Blume–Capel model on the rectangular lattice, with J₁, J₂, J₄ and D

The infinite rectangular lattice consists of the integer points (x, y), with metric R² = x² + 2y². Each site has a spin S = 0 or ±1, and H = Σ J SᵢSⱼ + Σ D Sᵢ², counting each pair once, with couplings labelled by symmetry class.

class | R² | example | pairs per site
1 | 1 | (0,0) to (1,0) | 1
2 | 2 | (0,0) to (0,1) | 1
4 | 4 | (0,0) to (2,0) | 1

Bound the ground-state energy per site, E₀, for (J₁, J₂, J₄, D) = (5, 1, 2, 4), (−6, 3, 4, 6), (−4, −1, 2, 2), (4, −1, 1, 1), (3, −1, 2, 1), (−4, 2, 1, 1) and (3, 3, 3, 2).

With spatial averages Q = ⟨S²⟩ and C = ⟨SᵢSⱼ⟩, the energy per site is E = J₁C₁ + J₂C₂ + J₄C₄ + DQ. An inequality that holds in every state of a small cluster can be averaged over all the cluster's symmetry images. That makes it a linear constraint on these moments in any configuration, periodic or not. Below, a, b, c, … are the values on a cluster's sites, in order, and brackets give the classes of their pairs. Each step adds a constraint that the last optimum violates, and minimizes E again. The steps were picked from a wider search, with the final certificate known.

For (5, 1, 2, 4), E = 4Q + 5C₁ + C₂ + 2C₄. Term by term, E ≥ −8 at the moments (Q, C₁, C₂, C₄) = (0, −1, −1, −1).
On the pair a (0,0), b (1,0) [in class 1], a² + b² + 2ab ≥ 0 in all 3² states, so L₁ = Q + C₁ ≥ 0. It was −1 at the last optimum; now linear programming gives E ≥ −4 at (1, −1, −1, −1).
On the straight row a (0,0), b (1,0), c (2,0) [ab, bc in class 1; ac in 4], a² + 2b² + c² + 3ab + 2ac + 3bc ≥ 0 in all 3³ states, so L₂ = 2Q + 3C₁ + C₄ ≥ 0. It was −2; now E ≥ −4/3 at (0, 1/3, −1, −1).
On (0,0), (0,1) [in class 2], a² + b² + 2ab ≥ 0 in all 3² states, so L₃ = Q + C₂ ≥ 0. It was −1; now E ≥ −2/3 at (1, −1/3, −1, −1).
On the sites of L₂, a² + c² + ab + 2ac + bc ≥ 0 in all 3³ states, so L₄ = Q + C₁ + C₄ ≥ 0. It was −1/3; now E ≥ −1/2 at (1, −1/2, −1, −1/2).
On the sites of L₂, ab + ac + bc ≥ −1 in all 3³ states, so L₅ = 1 + 2C₁ + C₄ ≥ 0. It was −1/2; now E ≥ −1/3 at (2/3, −1/3, −2/3, −1/3).
The certificate is E + 1/3 = (4/3)L₂ + L₃ + (1/3)L₄ + (1/3)L₅, in which no term is negative. From above, a search of periodic cells suggests S = −1 where 2x + 3y ≡ 0, 1 mod 6; S = +1 for 3, 4; otherwise S = 0 (6-site cell). Per cell SᵢSⱼ sums to −2 over 6, −4 over 6 and −2 over 6 pairs, which matches the optimum, so E₀ = −1/3.
Relative to the ordering energy (a uniformly random configuration’s energy minus this one’s), 8/3 + 1/3 = 3, the gap went 256%, 122%, 33%, 11%, 5.6%, 0, and dropping one constraint reopens it to 22% (L₂), 22% (L₃), 5.6% (L₄) or 5.6% (L₅). For general couplings the multipliers are (J₁ − J₂ − 2J₄ + D)/3 on L₂, J₂ on L₃, (4J₄ + D − 2J₁ − J₂)/3 on L₄ and (J₁ + 2J₂ + J₄ − 2D)/3 on L₅. Varying J₄ alone, the proof holds for 7/4 ≤ J₄ ≤ 4. Below 7/4 the structure is beaten by S = −1 where x + y ≡ 0 mod 2; otherwise S = +1 (2-site cell), with moments (1, −1, −1, 1). Above 4 it is beaten by S = −1 where x + 2y ≡ 0, 1 mod 4; otherwise S = +1 (4-site cell), with moments (1, 0, −1, −1).

For (−6, 3, 4, 6), E = 6Q − 6C₁ + 3C₂ + 4C₄. With L₁ to L₅, E ≥ −10 at (0, 1, 0, −1).
On the sites of L₁, the integer N = a−b has ⟨N⟩ = 0 and ⟨N²⟩ = 2Q − 2C₁, so N(N−1) ≥ 0 gives L₆ = Q − C₁ ≥ 0. It was −1; now E ≥ −7 at (1, 1, −1, −1).
On the sites of L₂, (2b−a−c)(2b−a−c−1) ≥ 0 gives L₇ = 3Q − 4C₁ + C₄ ≥ 0. It was −2; now E ≥ −4 at (1, 1/2, −1, −1).
On the sites of L₂, a² + c² − ab + 2ac − bc ≥ 0 in all 3³ states, so L₈ = Q − C₁ + C₄ ≥ 0. It was −1/2; now E ≥ −7/3 at (1, 2/3, −1, −1/3).
On the sites of L₂, −ab + ac − bc ≥ −1 in all 3³ states, so L₉ = 1 − 2C₁ + C₄ ≥ 0. It was −2/3; now E ≥ −7/5 at (3/5, 2/5, −3/5, −1/5).
On the sites of L₂, a² + 2b² + c² − 3ab + 2ac − 3bc ≥ 0 in all 3³ states, so L₁₀ = 2Q − 3C₁ + C₄ ≥ 0. It was −1/5; now E ≥ −4/3 at (2/3, 1/3, −2/3, −1/3).
The certificate is E + 4/3 = 3L₃ + (7/3)L₈ + (4/3)L₉ + (1/3)L₁₀. Take S = −1 where x + 3y ≡ 0, 1 mod 6; S = +1 for 3, 4; otherwise S = 0 (6-site cell). Per cell SᵢSⱼ sums to 2 over 6, −4 over 6 and −2 over 6 pairs, which matches the optimum, so E₀ = −4/3.
Relative to the ordering energy, 4 + 4/3 = 16/3, the gap went 163%, 106%, 50%, 19%, 1.3%, 0, and dropping one constraint reopens it to 31% (L₃), 13% (L₈), 13% (L₉) or 1.3% (L₁₀). As Q = 2/3 + (1/3)L₈ − (2/3)L₉ + (1/3)L₁₀, any configuration within ε of E₀ has 2/3 − (1/2)ε ≤ Q ≤ 2/3 + ε.

For (−4, −1, 2, 2), E = 2Q − 4C₁ − C₂ + 2C₄. With L₁ to L₁₀, E ≥ −5/3 at (2/3, 1/3, 1, −1/3).
On the sites of L₃, (a−b)(a−b−1) ≥ 0 gives L₁₁ = Q − C₂ ≥ 0. It was −1/3; now E ≥ −4/3 at (2/3, 1/3, 2/3, −1/3).
The certificate is E + 4/3 = (1/3)L₈ + (4/3)L₉ + (1/3)L₁₀ + L₁₁. Take S = −1 where x ≡ 0, 1 mod 6; S = +1 for 3, 4; otherwise S = 0 (6-site cell). Per cell SᵢSⱼ sums to 2 over 6, 4 over 6 and −2 over 6 pairs, which matches the optimum, so E₀ = −4/3.
Relative to the ordering energy, 4/3 + 4/3 = 8/3, the gap went 13%, 0, and dropping one constraint reopens it to 3.6% (L₈), 25% (L₉), 2.5% (L₁₀) or 13% (L₁₁). The simpler choice of S = +1 everywhere has moments (1, 1, 1, 1), so the certificate's nonzero term is L₈ = 1, and it lies (1/3)·1 = 1/3 above the lower bound.

For (4, −1, 1, 1), E = Q + 4C₁ − C₂ + C₄. With L₁ to L₁₁, E ≥ −3 at (1, −1, 1, 1).
The certificate is E + 3 = L₂ + (1 − Q) + (1 + C₁) + (1 − C₂). Take S = −1 where x ≡ 0 mod 2; otherwise S = +1 (2-site cell). Per cell SᵢSⱼ sums to −2 over 2, 2 over 2 and 2 over 2 pairs, which matches the optimum, so E₀ = −3.
For general couplings the multipliers are J₄ on L₂, 2J₄ − D on (1 − Q), J₁ − 3J₄ on (1 + C₁) and −J₂ on (1 − C₂). Varying J₄ alone, the proof holds for 1/2 ≤ J₄ ≤ 4/3.

For (3, −1, 2, 1), E = Q + 3C₁ − C₂ + 2C₄. With L₁ to L₁₁, E ≥ −2 at (1, 0, 1, −1).
The certificate is E + 2 = (3/2)L₅ + L₁₁ + (1/2)(1 + C₄). Take S = −1 where x ≡ 0, 1 mod 4; otherwise S = +1 (4-site cell). Per cell SᵢSⱼ sums to 0 over 4, 4 over 4 and −4 over 4 pairs, which matches the optimum, so E₀ = −2.
Relative to the ordering energy, 2/3 + 2 = 8/3, dropping one constraint reopens the gap to 19% (L₅). Dropping just L₁₁ costs nothing. The simpler choice of S = −1 where x ≡ 0 mod 2; otherwise S = +1 (2-site cell) has moments (1, −1, 1, 1), so the certificate's nonzero term is 1 + C₄ = 2, and it lies (1/2)·2 = 1 above the lower bound.

For (−4, 2, 1, 1), E = Q − 4C₁ + 2C₂ + C₄. With L₁ to L₁₁, E ≥ −4 at (1, 1, −1, 1).
The certificate is E + 4 = L₃ + L₉ + 2(1 − C₁) + (1 + C₂). Take S = −1 where y ≡ 0 mod 2; otherwise S = +1 (2-site cell). Per cell SᵢSⱼ sums to 2 over 2, −2 over 2 and 2 over 2 pairs, which matches the optimum, so E₀ = −4.
As C₄ = 1 + L₉ − 2(1 − C₁), and C₄ ≤ 1 always, any configuration within ε of E₀ has 1 − ε ≤ C₄ ≤ 1.

For (3, 3, 3, 2), E = 2Q + 3C₁ + 3C₂ + 3C₄. With L₁ to L₁₁, E ≥ −4 at (1, 0, −1, −1).
The certificate is E + 4 = 2L₃ + (3/2)L₅ + (1 + C₂) + (3/2)(1 + C₄). Take S = −1 where x + 2y ≡ 0, 1 mod 4; otherwise S = +1 (4-site cell). Per cell SᵢSⱼ sums to 0 over 4, −4 over 4 and −4 over 4 pairs, which matches the optimum, so E₀ = −4.
For general couplings the multipliers are D on L₃, J₁/2 on L₅, J₂ − D on (1 + C₂) and (2J₄ − J₁)/2 on (1 + C₄). Varying J₄ alone, the proof holds for J₄ ≥ 3/2. Below 3/2 the structure is beaten by S = −1 where x + y ≡ 0 mod 2; otherwise S = +1 (2-site cell), with moments (1, −1, −1, 1).

The searches whose results were kept took 0.1 s.